BC₃²²⁺ as a flat trigonal pyramid: a two-sided bound from Temple's inequality, with the next level bounded by Sturmians

An electron moves around these fixed nuclei, with positions (x, y, z) in bohr:
  1: charge 5 at (0, 0, 0.121)
  2: charge 6 at (0.331, 0, −0.023)
  3: charge 6 at (−0.166, 0.287, −0.023)
  4: charge 6 at (−0.166, −0.287, −0.023)
E is the ground-state energy. In atomic units, without the constant repulsion between the nuclei, H = −∇²/2 + V, where V is the sum over the nuclei of −(charge)/(distance from the nucleus). Write Δ for ∇².
A variational calculation with many Gaussians gives E ≈ −63.91 (computed). It guides the search, but the proof does not rely on it. The task is to bound E from both sides, without a basis set. Proved bounds are rounded outwards at each step, and the window comes from the printed bounds.

Let E₁ be the next level among states that are even in y, as the lowest one is. On these states (H − E)(H − E₁) ≥ 0, as no level lies between. For a trial state with mean ⟨H⟩ < E₁ and variance σ² = ⟨H²⟩ − ⟨H⟩², that gives
  ⟨H⟩ − σ²/(E₁ − ⟨H⟩) ≤ E ≤ ⟨H⟩ (Temple's inequality).
E₁ may be replaced by a proved lower bound that is still above ⟨H⟩, but not by a variational estimate, which is too high. So first bound E₁ from below.

Let T = (k² − ∇²)/2. By the Birman–Schwinger principle, H has as many levels below −k²/2 as −kT⁻¹V has eigenvalues above k. For one nucleus of charge Z, that operator's eigenvalues are Z/n, and its eigenfunctions are the Sturmians of shell n, which are hydrogen-like orbitals that all have the exponent k. Keep the shells n ≤ N on each nucleus, and raise its other eigenvalues to Z/(N + 1). In the inner product ⟨f|T|g⟩, that gives
  −kT⁻¹V ≤ C + F,
where the number C is the sum of Z/(N + 1) over the nuclei, and F is the sum of Z(1/n − 1/(N + 1)) times the projection on each shell that is kept. F has finite rank, so its eigenvalues are those of a small matrix of the Sturmians' overlaps. These are polynomials times exponentials, such as (1 + kR) exp(−kR) for two 1s Sturmians a distance R apart. If C plus F's second largest eigenvalue on these states is at most k, then E₁ ≥ −k²/2. Each step tries one more shell on each group of nuclei, up to N = 3, and keeps the best if it gains enough. Here are the smallest such k, rounded up, as shells are added, where N is listed for the groups of nuclei {1} and {2, 3, 4}:
  N | size of the matrix | C | k | F's two largest eigenvalues | −k²/2, rounded down
  1, 1 | 3 | 11.500 | 14.5 | 3.058, 2.993 | −105.2
  2, 1 | 6 | 10.667 | 13.7 | 3.467, 3.018 | −93.9
  1, 2 | 10 | 8.500 | 12.5 | 4.145, 3.978 | −78.2 (kept)
  2, 2 | 13 | 7.667 | 11.7 | 4.543, 4.028 | −68.5
  1, 3 | 25 | 7.000 | 11.5 | 4.970, 4.493 | −66.2 (kept)
  2, 3 | 28 | 6.167 | 10.8 | 5.726, 4.589 | −58.4 (kept)
  3, 3 | 34 | 5.750 | 10.6 | 6.183, 4.810 | −56.2 (kept)
At k = 10.6, the condition was verified in interval arithmetic, which proves E₁ ≥ −56.2.

Terms that are alike share a coefficient, and are written as sums:
  Σ is over all the nuclei
  Σ_A is over nucleus 1
  Σ_B is over nuclei 2, 3 and 4
  Σ_K is over the pairs (1, 2), (1, 3) and (1, 4), 0.36 apart
Inside a sum, a is the electron's distance from the first nucleus and b from the second. So |∇a| = 1 and Δa = 2/a, and c = ∇a·∇b is the cosine of the angle between the directions to the two nuclei. Also r² = x² + y² + z².

Now take ψ = P, with P a combination of Slater-like functions, so that Hψ = VP − ΔP/2. The variance is the mean square of Hψ/ψ − ⟨H⟩, the deviation of the local energy. The tables of regions show where that is large, but do not steer the search. Each round scans a fixed list of functions, with exponents and constants sized from the variational calculation, skipping any that are nearly combinations of those in use. Of the candidates that do not raise ⟨H⟩ too far, it keeps the one that gives the least σ². The others shown are sampled afterwards, favouring a low σ² or ⟨H⟩ but leaving out near-ties with the one kept. These rounds are only computed, and the last state is then treated rigorously.

Using the computed E, draw an exponent at random near 0.9√(−2E), and round it. Start with equal orbitals on all the nuclei, P = Σ(exp(−10a)).
Then ⟨H⟩ ≈ −57.47 and σ² ≈ 1200. Temple's correction is about 1200/1.3 ≈ 920.

Round 1. The variance comes from these regions:
  region | probability | share of σ² | mean deviation there
  within 0.1 of nucleus 1 | 8% | 24% | 27
  within 0.1 of nucleus 2, 3 or 4 | 19% | 60% | 36
  in between | 67% | 15% | −12
  over 0.3 from every nucleus | 6% | 1% | −13
Some of the candidates have these Laplacians:
  f = exp(−10√(0.1 + r²)), Δf = (100r²/(0.1 + r²) + 10r²/((0.1 + r²)√(0.1 + r²)) − 30/√(0.1 + r²)) exp(−10√(0.1 + r²)).
  f = Σ_K(ab exp(−7.5a − 7.5b)), Δf = Σ_K((2a/b + 2b/a − 15a(2 + c) − 15b(2 + c) + 2c + 112.5ab(1 + c)) exp(−7.5a − 7.5b)).
  f = Σ_B(a² exp(−10a)), Δf = Σ_B((6 − 60a + 100a²) exp(−10a)).
  f = Σ_K(a exp(−10b)), Δf = Σ_K((2/a − 20a/b + 100a − 20c) exp(−10b)).
  f = Σ_K(exp(−5a − 5b)), Δf = Σ_K((−10/a − 10/b + 50 + 50c) exp(−5a − 5b)).
  f = Σ_K(exp(−2a − 8b)), Δf = Σ_K((−4/a − 16/b + 68 + 32c) exp(−2a − 8b)).
With the coefficients that minimize σ² for each of the 64 candidates, the results include:
  function | its coefficient | ⟨H⟩ | σ²
  exp(−10√(0.1 + r²)) | 30 | −63.32 | 62.0
  Σ_K(ab exp(−7.5a − 7.5b)) | 95 | −63.12 | 93.0
  Σ_B(a² exp(−10a)) | 33 | −58.62 | 230
  Σ_K(a exp(−10b)) | no gain (meaning under about 1%)
  Σ_K(exp(−5a − 5b)) | 15 | −63.60 | 24.2
  Σ_K(exp(−2a − 8b)) | −53 | −58.57 | 358
Keep Σ_K(exp(−5a − 5b)). Rounded, P = Σ(exp(−10a)) + 15 Σ_K(exp(−5a − 5b)).
Then ⟨H⟩ ≈ −63.6 and σ² ≈ 24. Temple's correction is about 24/7.4 ≈ 3.2.

Round 2. The variance comes from these regions:
  region | probability | share of σ² | mean deviation there
  within 0.1 of nucleus 1 | 10% | 31% | 6
  within 0.1 of nucleus 2, 3 or 4 | 6% | 8% | within ±0.5
  in between | 77% | 55% | −0.3
  over 0.3 from every nucleus | 7% | 6% | −4.0
Some of the candidates have these Laplacians:
  f = exp(−10√(0.05 + r²)), Δf = (100r²/(0.05 + r²) + 10r²/((0.05 + r²)√(0.05 + r²)) − 30/√(0.05 + r²)) exp(−10√(0.05 + r²)).
  f = Σ_K(exp(−7.5a − 7.5b)), Δf = Σ_K((−15/a − 15/b + 112.5(1 + c)) exp(−7.5a − 7.5b)).
  f = Σ_B(a exp(−15a)), Δf = Σ_B((2/a − 60 + 225a) exp(−15a)).
  f = Σ_K(b exp(−10a)), Δf = Σ_K((2/b − 20b/a + 100b − 20c) exp(−10a)).
  f = z exp(−15√(0.05 + r²)), Δf = (225r²z/(0.05 + r²) + 15r²z/((0.05 + r²)√(0.05 + r²)) − 75z/√(0.05 + r²)) exp(−15√(0.05 + r²)).
With the coefficients that minimize σ² for each of the 63 candidates, the results include:
  function | its coefficient | ⟨H⟩ | σ²
  exp(−10√(0.05 + r²)) | 7.7 | −63.684 | 14.1
  Σ_K(exp(−7.5a − 7.5b)) | −8.7 | −63.829 | 3.30
  Σ_B(a exp(−15a)) | no gain
  Σ_K(b exp(−10a)) | −0.62 | −63.645 | 21.2
  z exp(−15√(0.05 + r²)) | −87 | −63.689 | 21.8
  Σ_K(ab exp(−7.5a − 7.5b)) | 74 | −63.772 | 8.63
Keep Σ_K(exp(−7.5a − 7.5b)). Rounded, P = Σ(exp(−10a)) + 11 Σ_K(exp(−5a − 5b)) − 9 Σ_K(exp(−7.5a − 7.5b)).
Then ⟨H⟩ ≈ −63.83 and σ² ≈ 3.3. Temple's correction is about 3.3/7.6 ≈ 0.43.

Round 3. The variance comes from these regions:
  region | probability | share of σ² | mean deviation there
  within 0.1 of nucleus 1 | 8% | 2% | 0.8
  within 0.1 of nucleus 2, 3 or 4 | 6% | 12% | −1.3
  in between | 77% | 72% | 0.1
  over 0.3 from every nucleus | 9% | 14% | −0.4
Some of the candidates have these Laplacians:
  f = Σ_A(a exp(−10a)), Δf = Σ_A((2/a − 40 + 100a) exp(−10a)).
  f = Σ_B(a exp(−10a)), Δf = Σ_B((2/a − 40 + 100a) exp(−10a)).
  f = Σ_A(exp(−15a)), Δf = Σ_A((225 − 30/a) exp(−15a)).
  f = z exp(−10√(0.1 + r²))/(0.1 + r²), Δf = (−50z/((0.1 + r²)√(0.1 + r²)) − 10z/(0.1 + r²)² + 100r²z/(0.1 + r²)² + 50r²z/((0.1 + r²)²√(0.1 + r²)) + 8r²z/(0.1 + r²)³) exp(−10√(0.1 + r²)).
With the coefficients that minimize σ² for each of the 61 candidates, the results include:
  function | its coefficient | ⟨H⟩ | σ²
  Σ_A(a exp(−10a)) | no gain
  Σ_B(a exp(−10a)) | no gain
  Σ_K(b exp(−10a)) | −0.11 | −63.835 | 3.13
  exp(−10√(0.1 + r²)) | 8.2 | −63.874 | 1.97
  Σ_A(exp(−15a)) | −0.059 | −63.830 | 3.21
  z exp(−10√(0.1 + r²))/(0.1 + r²) | −2.8 | −63.878 | 2.17
Keep exp(−10√(0.1 + r²)). Rounded, P = Σ(exp(−10a)) + 9 Σ_K(exp(−5a − 5b)) − 6 Σ_K(exp(−7.5a − 7.5b)) + 8 exp(−10√(0.1 + r²)).
Then ⟨H⟩ ≈ −63.87 and σ² ≈ 2.0. Temple's correction is about 2.0/7.7 ≈ 0.26.

Round 4. The variance comes from these regions:
  region | probability | share of σ² | mean deviation there
  within 0.1 of nucleus 1 | 9% | 3% | 0.5
  within 0.1 of nucleus 2, 3 or 4 | 6% | 18% | −1.5
  in between | 77% | 70% | 0.1
  over 0.3 from every nucleus | 8% | 9% | −0.4
Some of the candidates have these Laplacians:
  f = z exp(−15√(0.1 + r²)), Δf = (225r²z/(0.1 + r²) + 15r²z/((0.1 + r²)√(0.1 + r²)) − 75z/√(0.1 + r²)) exp(−15√(0.1 + r²)).
  f = Σ_K((b² − a²) exp(−15b)), Δf = Σ_K((30a²/b − 90b − 225a² + 60ac + 225b²) exp(−15b)).
With the coefficients that minimize σ² for each of the 60 candidates, the results include:
  function | its coefficient | ⟨H⟩ | σ²
  Σ_B(a exp(−10a)) | 0.62 | −63.887 | 1.71
  z exp(−15√(0.1 + r²)) | −69 | −63.884 | 1.73
  Σ_K((b² − a²) exp(−15b)) | 0.77 | −63.886 | 1.54
  Σ_A(exp(−15a)) | no gain
Keep Σ_K((b² − a²) exp(−15b)). Rounded, P = Σ(exp(−10a)) + 7 Σ_K(exp(−5a − 5b)) − 5 Σ_K(exp(−7.5a − 7.5b)) + 9 exp(−10√(0.1 + r²)) + 0.77 Σ_K((b² − a²) exp(−15b)).
Then ⟨H⟩ ≈ −63.88 and σ² ≈ 1.6. Temple's correction is about 1.6/7.7 ≈ 0.21.

Round 5. The variance comes from these regions:
  region | probability | share of σ² | mean deviation there
  within 0.1 of nucleus 1 | 8% | 9% | 0.5
  within 0.1 of nucleus 2, 3 or 4 | 6% | 16% | −1.5
  in between | 77% | 67% | 0.1
  over 0.3 from every nucleus | 9% | 8% | −0.1
Some of the candidates have these Laplacians:
  f = Σ_K(exp(−10b)/(0.2 + a)), Δf = Σ_K((−20/(b(0.2 + a)) + 100/(0.2 + a) − 2/(a(0.2 + a)²) + 20c/(0.2 + a)² + 2/(0.2 + a)³) exp(−10b)).
  f = Σ_B(a² exp(−15a)), Δf = Σ_B((6 − 90a + 225a²) exp(−15a)).
  f = Σ_A(a² exp(−10a)), Δf = Σ_A((6 − 60a + 100a²) exp(−10a)).
  f = Σ_K(b² exp(−10a)), Δf = Σ_K((6 − 20b²/a + 100b² − 40bc) exp(−10a)).
With the coefficients that minimize σ² for each of the 59 candidates, the results include:
  function | its coefficient | ⟨H⟩ | σ²
  Σ_K(exp(−2a − 8b)) | 0.31 | −63.894 | 1.19
  Σ_K(exp(−10b)/(0.2 + a)) | 0.082 | −63.892 | 1.23
  Σ_B(a² exp(−15a)) | no gain
  Σ_A(a² exp(−10a)) | no gain
  Σ_K(b² exp(−10a)) | −0.37 | −63.894 | 1.26
Keep Σ_K(exp(−2a − 8b)). Rounded, P = Σ(exp(−10a)) + 6.7 Σ_K(exp(−5a − 5b)) − 5 Σ_K(exp(−7.5a − 7.5b)) + 10 exp(−10√(0.1 + r²)) + Σ_K((b² − a²) exp(−15b)) + 0.3 Σ_K(exp(−2a − 8b)).
Then ⟨H⟩ ≈ −63.89 and σ² ≈ 1.2. Temple's correction is about 1.2/7.7 ≈ 0.16.
In one more round, the best candidate cuts σ² by less than 13%, so stop here.

For the last state kept, integration with interval arithmetic on boxes, with separate bounds at the nuclei and far away, gives −63.907 ≤ ⟨H⟩ ≤ −63.882 and σ² ≤ 1.24. Temple's correction is at most 1.24/7.68 ≤ 0.162, which proves −64.069 ≤ E ≤ −63.882, a window of 0.19.